He⁺ at 4 bohr from a metal, m = 1: a lower bound from the local energy, built term by term

An electron is kept in z > 0 by a hard wall, and is at distance b from a nucleus B of charge 2, fixed on the z axis at z = 4. Its distance from B's mirror image A is a. The medium behind the wall gives each charge an image of −1 times that charge. E is the lowest level with angular momentum 1 about the z axis. In atomic units, without the constant Coulomb energy between A and B,
  H = −∇²/2 + V, with V = 2/a − 2/b − 1/(4z).
A large variational calculation gives E ≈ −0.324286 (computed), and the continuum for this symmetry starts at −0.03125. The task is to prove a lower bound without a basis set.

The configurations are 0 ≤ a − b ≤ 8 ≤ a + b. Let c = (a² + b² − 64)/(2ab), the cosine of the angle between the directions to A and B. Also z = (a² − b²)/16. The lowest state is unique and has no nodes beyond those that its symmetry forces, so it is χ times a function of a and b, where χ = x + iy. As ∇²χ = 0, ∇²(χf) = χΔf, where Δf = ∇²f + 2∇χ·∇f/χ. Then
  |∇a|² = 1, |∇b|² = 1, ∇a·∇b = c, Δa = 4/a, Δb = 4/b.

The local energy of φ = χ exp(−S) is
  W = Hφ/φ = V + ΔS/2 − |∇S|²/2.
For any state ψ of this form, integration by parts gives ⟨ψ|H − W|ψ⟩ = ∫|∇ψ − ψ∇φ/φ|²/2 ≥ 0, so E ≥ inf W (Barta's inequality). Here S must be finite inside the region. It may have cusps, but no kink across a surface, which would add a delta function to W. W is concave in the coefficients of S, so optimizing them is a convex problem with one constraint for each configuration, and only a few constraints are active. Adding a multiple of f to S changes W at the rate Δf/2 − ∇S·∇f. It can raise the best bound by at most its coefficient times the sum of these rates, weighted by the active constraints' Lagrange multipliers. Limits are for ε → 0⁺. Where W diverges, the constraint is that its leading coefficient is not negative, and the rates are those of that coefficient. The rates use the printed coefficients. Multipliers and optimized values are only computed. The multipliers add up to 1, apart from those where W diverges, and negligible ones are left out. “Proved” means that W ≥ the bound, with its denominators cleared, was verified rigorously for all configurations by Bernstein subdivision. Proved bounds are rounded down, and the gaps and their percentages come from the bounds and E as printed.

Start with S = αb + βa + γ ln(a² − b²), for which
  W = 2(β + 1)/a + 2(α − 1)/b − 1/(4z) − 2γa²/(a² − b²)² − 2γb²/(a² − b²)² + 4γabc/(a² − b²)² − (β + 2γa/(a² − b²))²/2 − (α − 2γb/(a² − b²))²/2 − c(α − 2γb/(a² − b²))(β + 2γa/(a² − b²)).
With γ = −0.3, β = 0.04 and α = 1, E ≥ −0.69 is proved, which leaves a gap of 0.37 to the computed E.
At the optimum, the active constraints are:
  (1) a = 1/ε + 4 + 3ε, b = 1/ε + 4 − 3ε (far away): W → −α²/2 − αβ − β²/2 − 8γ²/9 − 8γ/9 − 1/3, multiplier 0.67
  (2) a = 4.39, b = 3.61 (between A and B): multiplier 0.33
  (3) a = 8 + ε, b = ε (at B): εW → 2α − 2, multiplier 0.52
Constraint (2) lies on a = 4 + 0.5ℓ, b = 4 − 0.5ℓ for some ℓ, where
  W = −γ(8 + ℓ)²/(128ℓ²) − γ(64 − ℓ²)/(64ℓ²) − γ(8 − ℓ)²/(128ℓ²) − 1/(2ℓ) + 4(β + 1)/(8 + ℓ) + 4(α − 1)/(8 − ℓ) − (γ(8 + ℓ)/(8ℓ) + γ(8 − ℓ)/(8ℓ) − α + β)²/2.

Each new term comes from a scan of simple ones, with constants sized from the variational wave function. Every candidate in turn is added, with all the coefficients roughly optimized, and one is picked by how much of the gap it closes, with a penalty for a long Δf. The other candidates shown are sampled afterwards, favouring those that gain, but leaving out any that beat it or nearly tie. Pairs of the candidates shown are tried too, though some may be skipped. A pair is kept only if it looks clearly better than those tried that include the term picked and have no tiny coefficient. The search also tries dropping a term that it added earlier, or changing any constant in it. These tries are reported only when they are adopted.

Round 1. About 70 candidates are tried for a term δf, including these:
  f = b²/a, Δf = 10/a − 2b²/a³ − 4bc/a².
  f = b²/(20 + b²), Δf = 40(100 + b²)/(20 + b²)³.
  f = b²/a², Δf = 10/a² − 2b²/a⁴ − 8bc/a³.
  f = b²/(10 + b), Δf = 10/(10 + b) − 8b/(10 + b)² + 2b²/(10 + b)³.
  f = (a − b)²/(10 + (a − b)²), Δf = 20(640 − 242a² + 484ab − 242b² − a⁴ + 4a³b − 6a²b² + 4ab³ − b⁴)/(ab(10 + a² − 2ab + b²)³).
With all the coefficients optimized again:
  f | rates at (1), (2), (3) | weighted sum | best δ | bound
  b²/a | −1.0, −2.7, 0 | −1.6 | −0.50 | −0.40
  b²/(20 + b²) | 0, −0.17, 0 | −0.056 | −1.2 | −0.63
  b²/a² | 0, −0.79, 0 | −0.26 | −0.77 | −0.56
  b²/(10 + b) | −1.0, −0.50, 0 | −0.84 | −0.48 | −0.41
  (a − b)²/(10 + (a − b)²) | 0, 0.74, −0.058 | 0.21 | 0.72 | −0.55
Keep b²/a, so that S = αb + βa + γ ln(a² − b²) + δb²/a.
With δ = −0.5, γ = −0.4, β = 0.104 and α = 1.13, E ≥ −0.403 is proved, which leaves a gap of 0.079.
At the optimum, the active constraints are:
  (1) a = 6.5, b = 1.5 (between A and B): multiplier 0.38
  (2) a = 9.9, b = 1.9 (on the axis): multiplier 0.37
  (3) a = 1/ε + 4 + 3.65ε, b = 1/ε + 4 − 3.65ε (far away): W → −α²/2 − αβ − αδ − β²/2 − βδ − 3200γ²/5329 − δ²/2 − 3200γ/5329 − 20/73, multiplier 0.25
Constraint (2) lies on a = 8 + b, where
  W = 2(α − 1)/b − 1/(4(4 + b)) − 2γ(8 + b)²/(64 + 16b)² + 4γb(8 + b)/(64 + 16b)² − 2γb²/(64 + 16b)² + (2β + 5δ + 2)/(8 + b) − 2δb/(8 + b)² − δb²/(8 + b)³ − (α + β + 2γ(8 + b)/(64 + 16b) − 2γb/(64 + 16b) + 2δb/(8 + b) − δb²/(8 + b)²)²/2.

Round 2. About 60 candidates are tried for a term ηf, including these:
  f = ln(a² + b²), Δf = 4(64 + 3a² + 3b²)/(a² + b²)².
  f = ln(10 + b²), Δf = 10/(10 + b²) − 4b²/(10 + b²)².
  f = b²/(20 + b²).
  f = ln(100 + (a − b)²), Δf = 8(a − b)/(a(100 + (a − b)²)) − 8(a − b)/(b(100 + (a − b)²)) + 4(1 − c)/(100 + (a − b)²) + 8(a − b)²(c − 1)/(100 + (a − b)²)².
  f = ln(20 + ab), Δf = 4a/(b(20 + ab)) + 4b/(a(20 + ab)) + 2c/(20 + ab) − a²/(20 + ab)² − b²/(20 + ab)² − 2abc/(20 + ab)².
With all the coefficients optimized again:
  f | rates at (1), (2), (3) | weighted sum | best η | bound
  ln(a² + b²) | 0.41, −0.16, 0 | 0.097 | 0.82 | −0.341
  ln(10 + b²) | 0.15, 0.051, 0 | 0.076 | 0.44 | −0.375
  b²/(20 + b²) | 0.073, 0.022, 0 | 0.036 | 0.84 | −0.377
  ln(100 + (a − b)²) | 0.086, −0.083, 0 | 0.0020 | 1.6 | −0.399
  ln(20 + ab) | 0.10, −0.044, 0 | 0.022 | 0.96 | −0.384
Keep ln(a² + b²), so that S = αb + βa + γ ln(a² − b²) + δb²/a + η ln(a² + b²).
With η = 0.8, δ = −0.3, γ = −0.5, β = −0.099 and α = 1.057, E ≥ −0.3418 is proved, which leaves a gap of 0.018.
At the optimum, the active constraints are:
  (1) a = 8.4, b = 1.84: multiplier 0.86
  (2) a = 5.5, b = 4.2: multiplier 0.09
  (3) a = 1/ε + 4 + 4ε, b = 1/ε + 4 − 4ε (far away): W → −α²/2 − αβ − αδ − β²/2 − βδ − γ²/2 − δ²/2 − γ/2 − 1/4, multiplier 0.05

Round 3. About 45 candidates are tried for a term ζf, including these:
  f = ln(20 + b²), Δf = 10/(20 + b²) − 4b²/(20 + b²)².
  f = a/(3 + b), Δf = 4/(a(3 + b)) − 4a/(b(3 + b)²) − 2c/(3 + b)² + 2a/(3 + b)³.
  f = b²/(3 + b²), Δf = 6(15 + b²)/(3 + b²)³.
  f = (a − b)², Δf = 20 − 8a/b − 8b/a − 4c.
  f = b/(3 + a), Δf = 4/(b(3 + a)) − 4b/(a(3 + a)²) − 2c/(3 + a)² + 2b/(3 + a)³.
With all the coefficients optimized again:
  f | rates at (1), (2), (3) | weighted sum | best ζ | bound
  ln(20 + b²) | 0.047, −0.15, 0 | 0.027 | 0.39 | −0.3325
  a/(3 + b) | 0.012, 0.22, 0 | 0.030 | 0.13 | −0.3381
  b²/(3 + b²) | −0.055, −0.056, 0 | −0.052 | −0.18 | −0.3343
  (a − b)² | −0.70, 6.8, 0 | 0.01 | no gain (meaning under about 1% of what is left to gain)
  b/(3 + a) | 0.0086, −0.12, 0 | −0.0034 | −0.37 | −0.3408
Keep ln(20 + b²), so that S = αb + βa + γ ln(a² − b²) + δb²/a + η ln(a² + b²) + ζ ln(20 + b²).
With ζ = 0.4, η = 0.7, δ = −0.33, γ = −0.537, β = −0.066 and α = 1.005, E ≥ −0.3328 is proved, which leaves a gap of 0.0085.
At the optimum, the active constraints are:
  (1) a = 8.8, b = 2.4: multiplier 0.78
  (2) a = 7.3, b = 0.7 (between A and B): multiplier 0.09
  (3) a = 5.2, b = 3.7: multiplier 0.07
  (4) a = 11.3, b = 3.3 (on the axis): multiplier 0.06

Round 4. About 40 candidates are tried for a term κf, including these:
  f = b/(3 + a).
  f = b²/(3 + b²).
  f = b²/(20 + b²).
  f = b²/a².
  f = ln(50 + ab), Δf = 4a/(b(50 + ab)) + 4b/(a(50 + ab)) + 2c/(50 + ab) − a²/(50 + ab)² − b²/(50 + ab)² − 2abc/(50 + ab)².
  f = ln(a), Δf = 3/a².
  f = ln(13 − a + b), Δf = −4/(a(13 − a + b)) + 4/(b(13 − a + b)) + 2(c − 1)/(13 − a + b)².
With all the coefficients optimized again:
  f | rates at (1), (2), (3), (4) | weighted sum | best κ | bound
  b/(3 + a) | −0.00962, 0.180, −0.120, −0.0145 | −0.00057 | no gain
  b²/(3 + b²) | −0.088, 0.74, −0.072, −0.067 | −0.011 | −0.038 | −0.3323
  b²/(20 + b²) | −0.016, 0.17, −0.088, −0.054 | −0.0066 | −0.60 | −0.3300
  b²/a² | 0.0045, 0.071, −0.23, −0.0048 | −0.0065 | −0.22 | −0.3315
  ln(50 + ab) | −0.026, 0.23, 0.0069, −0.074 | −0.0035 | −0.16 | −0.3321
  ln(a) | −0.028, 0.17, 0.20, −0.071 | 0.0032 | 0.59 | −0.3317
  ln(13 − a + b) | −0.0034, 0.035, −0.16, 0.086 | −0.0055 | −0.067 | −0.3323
Keep b²/(20 + b²), so that S = αb + βa + γ ln(a² − b²) + δb²/a + η ln(a² + b²) + ζ ln(20 + b²) + κb²/(20 + b²).
With κ = −0.6, ζ = 1.1, η = 1.15, δ = −0.48, γ = −0.81, β = −0.11 and α = 1.008, E ≥ −0.3302 is proved, which leaves a gap of 0.0059.
At the optimum, the active constraints are:
  (1) a = 8.64, b = 2.66: multiplier 0.53
  (2) a = 7.78, b = 1.15: multiplier 0.29
  (3) a = 12.3, b = 4.3 (on the axis): multiplier 0.13
  (4) a = 5.8, b = 4.3: multiplier 0.05

Round 5. About 30 candidates are tried for a term νf, including these:
  f = (a − b)⁵, Δf = 20(a − b)⁴/a − 20(a − b)⁴/b + 40(1 − c)(a − b)³.
  f = a², Δf = 10. It makes ε²W → −2ν² at a = 1/ε + 8, b = 1/ε, so ν = 0.
  f = ln(13 − a + b).
  f = b(a − b)², Δf = 4a²/b − 20a − 8b²/a + 28b + 4ac − 8bc.
  f = a/(3 + b).
  f = 1/(a + b), Δf = −4/(a(a + b)²) − 4/(b(a + b)²) + 4(1 + c)/(a + b)³.
With all the coefficients optimized again:
  f | rates at (1), (2), (3), (4) | weighted sum | best ν | bound
  (a − b)⁵ | 3300, 3300, −6200, 120 | 1900 | 0.00000086 | −0.3289
  ln(13 − a + b) | −0.027, 0.025, 0.061, −0.14 | −0.0061 | −0.23 | −0.3290
  b(a − b)² | −8.7, 15, −50, 25 | −5.5 | −0.00065 | −0.3276
  a/(3 + b) | 0.073, −0.12, 0.015, 0.21 | 0.016 | 0.046 | −0.3294
  1/(a + b) | 0.00455, −0.0118, 0.00531, 0.000348 | −0.00030 | −1.5 | −0.3297
Keep b(a − b)², so that S = αb + βa + γ ln(a² − b²) + δb²/a + η ln(a² + b²) + ζ ln(20 + b²) + κb²/(20 + b²) + νb(a − b)².
With ν = −0.00065, κ = −0.6, ζ = 0.96, η = 0.87, δ = −0.457, γ = −0.77, β = −0.0396 and α = 1.0466, E ≥ −0.3278 is proved, which leaves a gap of 0.0035.

So far, S = 1.0466b − 0.0396a − 0.77 ln(a² − b²) − 0.457b²/a + 0.87 ln(a² + b²) + 0.96 ln(20 + b²) − 0.6b²/(20 + b²) − 0.00065b(a − b)²
gives E ≥ −0.3278. The gap is 0.96% of the first one, and 1.2% of the binding energy. Optimized, all the terms give −0.3276, and leaving out one that was added earlier would give:
  without b²/a: −0.394
  without ln(a² + b²): −0.356
  without ln(20 + b²): −0.3361
  without b²/(20 + b²): −0.3316

The search went further. Those steps are left out, as each gained little or was not proved, but they did lead to a better bound. The best one proved is E ≥ −0.3275, which leaves a gap of 0.0032, and comes from
  S = 1.0414b − 0.0407a − 0.702 ln(a² − b²) − 0.404b²/a + 0.79 ln(a² + b²) + 0.82 ln(20 + b²) − 0.5b²/(20 + b²) − 0.0006b(a − b)² + 0.05(a − b)²/(10 + (a − b)²).